Seven quantum particles joined as a network of 13 bonds: bounds from springs

Seven distinguishable particles of mass 1 move in the three-dimensional continuum at zero total momentum. They are bonded along 12, 13, 14, 15, 23, 24, 25, 26, 27, 34, 35, 45, 67, and H = Σpᵢ²/2mᵢ + Σ_bonds v(r), with ħ = 1. Bound the ground-state energy E for v = −1/r and v = r^(3/2).

Bounds are rounded outwards (lower ones down, upper ones up), and the constants in their formulas in the safe direction. Percentages come from the printed numbers.

If the kinetic energy is at least Σap², with each p conjugate to its bond, then E is at least the sum of the lowest levels e(a) of ap² + v. The naive split divides each particle's 1/2m equally among its bonds. Any springs kr²/2 on the bonds give a split that wastes nothing: if their ground state has ⟨r²⟩ = (3/2)D on a bond, then a = kD²/2 and p = Σₗ⟨rₗ·r⟩pₗ/⟨r²⟩ (optimized Hall–Post). In the tables D, a and e are rounded down in turn, and sums count each bond of a row. For k = 1 the normal modes' z = ω² solve (z − 1)(z − 3)(z − 5)³(z − 7) = 0, and are 1, 3, 5, 5, 5, 7, so Σω = ΣD ≈ 12.09.
bonds | naive a | D | a
12, 23, 24, 25 | 1/8 + 1/12 = 5/24 | 0.859702 | 0.369543
13, 14, 15, 34, 35, 45 | 1/8 + 1/8 = 1/4 | 0.894427 | 0.399999
26, 27 | 1/12 + 1/4 = 1/3 | 1.062967 | 0.564949
67 | 1/4 + 1/4 = 1/2 | 1.154700 | 0.666666

For v = −1/r, scaling gives e(a) = −0.25/a. The best springs obey k ∝ 1/D^(3/2), solved by iteration (0.07 s) and rounded.
bond | naive e | e at k = 1 | tuned k | D | a | e
12 (×4) | −1.2000 | −0.6766 | 1 | 0.8836 | 0.3903 | −0.6406
13 (×6) | −1.0000 | −0.6251 | 0.95 | 0.9128 | 0.3957 | −0.6318
26 (×2) | −0.7500 | −0.4426 | 0.36 | 1.7448 | 0.5479 | −0.4563
67 | −0.5000 | −0.3751 | 0.27 | 2.1081 | 0.5999 | −0.4168
Summing over bonds gives E ≥ −12.8000 (naive), −7.7173 (k = 1) and −7.6826 (tuned k). Parabolas α + 0.186 kr²/2 that touch v lie above it, so envelope theory gives Σα + (3/2)Σω ≤ −10.2469 + 15.8454 × √0.186, and E ≤ −3.4131. A Gaussian with variances sD has ⟨H⟩ ≤ 3.9614/s − 10.163/√s, so E ≤ −6.5183 at s = 0.608. Write it as exp(−ρ²/4s). Any function of this hyperradius ρ sees at most −0.88032∇² − 41.291/ρ in 18 dimensions, the operator that reproduces those terms, so E ≤ −6.7015.
Thus −7.6826 ≤ E ≤ −6.7015. Relative to the best upper bound, the three splits fall short by 91%, 15% and 15%, and the envelope misses by 49%. Tuning the springs closes 3% of the gap left at k = 1.

For v = r^(3/2), scaling gives e(a) ≥ 2.70809 a^(3/7). The best springs obey k ∝ 1/D^(1/4), solved by iteration (0.06 s) and rounded.
bond | naive e | e at k = 1 | tuned k | D | a | e
12 (×4) | 1.382 | 1.767570 | 1 | 0.862314 | 0.371792 | 1.772172
13 (×6) | 1.494 | 1.828592 | 0.99 | 0.898026 | 0.399193 | 1.827012
26 (×2) | 1.691 | 2.120222 | 0.94 | 1.095856 | 0.564423 | 2.119375
67 | 2.012 | 2.276120 | 0.92 | 1.199520 | 0.661870 | 2.269088
Summing over bonds gives E ≥ 19.886 (naive), 24.558396 (k = 1) and 24.558598 (tuned k). Parabolas α + 1.48 kr²/2 that touch v lie above it, so envelope theory gives Σα + (3/2)Σω ≤ 3.612 + 17.921 × √1.48, and E ≤ 25.414. A Gaussian with variances sD has ⟨H⟩ ≤ 4.48024/s + 26.6671 s^(3/4), so E ≤ 24.579 at s = 0.425. Functions of its hyperradius see at most −0.995609∇² + 3.08321 ρ^(3/2) in 18 dimensions, so E ≤ 24.575.
Thus 24.558598 ≤ E ≤ 24.575. Relative to the best upper bound, the three splits fall short by 19%, 0.068% and 0.067%, and the envelope misses by 3.4%. Tuning the springs closes 1% of the gap left at k = 1.